A Delsarte–Yudin test of the axes through a Reed–Solomon code of length 5 and dimension 4 over GF(5) as a ground state of 1/(r² + 2) on ℝP¹⁹

N = 625 undirected axes in ℝ²⁰ act as classical particles. Two at an angle θ have the distance r = sin θ. The energy E sums 1/(r² + 2) over all 195000 pairs, and E₀ is its minimum. The candidate is the axes through the values of all polynomials of degree below 4 over GF(5) at 5 fixed points, with each symbol replaced by a vertex of a regular simplex in ℝ⁴ centred at 0 and the whole vector normalized.

Bounds are rounded outwards (lower ones down, upper ones up). Unlike other decimals, differences from a bound (also as percentages) use its printed value.

Words that differ in w places have the inner product 1 − (1/4)w. Any 4 symbols determine a word, so inclusion–exclusion counts its partners as 40 at w = 2, 120 at w = 3, 260 at w = 4, 204 at w = 5. For axes these inner products are squared.

With t = cos²θ, a pair has f(t) = 1/(3 − t). The zonal polynomials of ℝP¹⁹ are P₁ = (20t − 1)/19, P₂ = (176t² − 44t + 1)/133, P₃ = (5824t³ − 3120t² + 360t − 5)/3059, P₄ = (6656t⁴ − 5824t³ + 1456t² − 104t + 1)/2185, … Decimals are calculated from unrounded values, and then rounded.
t | partners n | f | P₁ | P₂ | P₃ | P₄
0 | 260 | 1/3 | −1/19 | 1/133 | −5/3059 | 1/2185
1/16 | 324 | 16/47 | 1/76 | −17/2128 | 431/195776 | −29/55936
1/4 | 40 | 4/11 | 4/19 | 1/133 | −1/161 | 1/2185
So E/N = ½ Σ n f = 164026/1551. The candidate's structure factors S_k = 1 + Σ n P_k are S₁ = 0, S₂ = 355/532, S₃ = 50895/48944, S₄ = 13555/13984, so it's a 1-design. Any configuration's S_k are sums of squares, and for h = Σ c_k P_k,
2E/N = 625c₀ − h(1) + Σ n (f − h) + Σ_(k≥1) c_k S_k.
A bound needs h ≤ f and c₁, c₂, … ≥ 0.

Interpolating f at its own 0, 1/16, 1/16, 1/4, 1/4 gives Newton coefficients 1/3, 16/141, 256/6627, 1024/72897, 4096/801867, and h = 0.33916069 + 0.11530316 P₁ + 0.033876962 P₂ + (6992/801867) P₃ + 0.0016768559 P₄. It proves E₀/N ≥ 105.7383, and misses the candidate by (c₂S₂ + c₃S₃ + c₄S₄)/2 ≈ 0.017.

In an ideal 2-design, the 624 partners would have Σt = 121/4, Σt² = 287/88. Radau quadrature puts them at 0 and the root of 2662t − 287, that is at 0, 0.1078, with weights 343.42, 280.58. Let h touch f nearby. The divided differences of f at 0, 1/7, 1/7 are
order 0: 1/3, 7/20, 7/20
order 1: 7/60, 49/400
order 2: 49/1200
Newton's products expand as
t = 1/20 + (19/20) P₁
t(t − 1/7) = −1/3080 + (57/560) P₁ + (133/176) P₂
So h = 59691/176000 + (11039/96000) P₁ + (6517/211200) P₂. The slack f − h = (49/1200)t(t − 1/7)²/(3 − t) is nonnegative on [0, 1). Hence E₀/N ≥ (625c₀ − h(1))/2 = (625 × 59691/176000 − 97/200)/2, and
105.7429 ≤ E₀/N ≤ 105.7550.

These bounds differ by 0.0121, which is 19% of the 0.0631 saved over random positions. Of the slack, 7.5% comes from t = 1/16, 7.1% from t = 1/4 and 85.4% from S₂.

Lower degrees give 105.708 (degree 1, contacts at 0.048).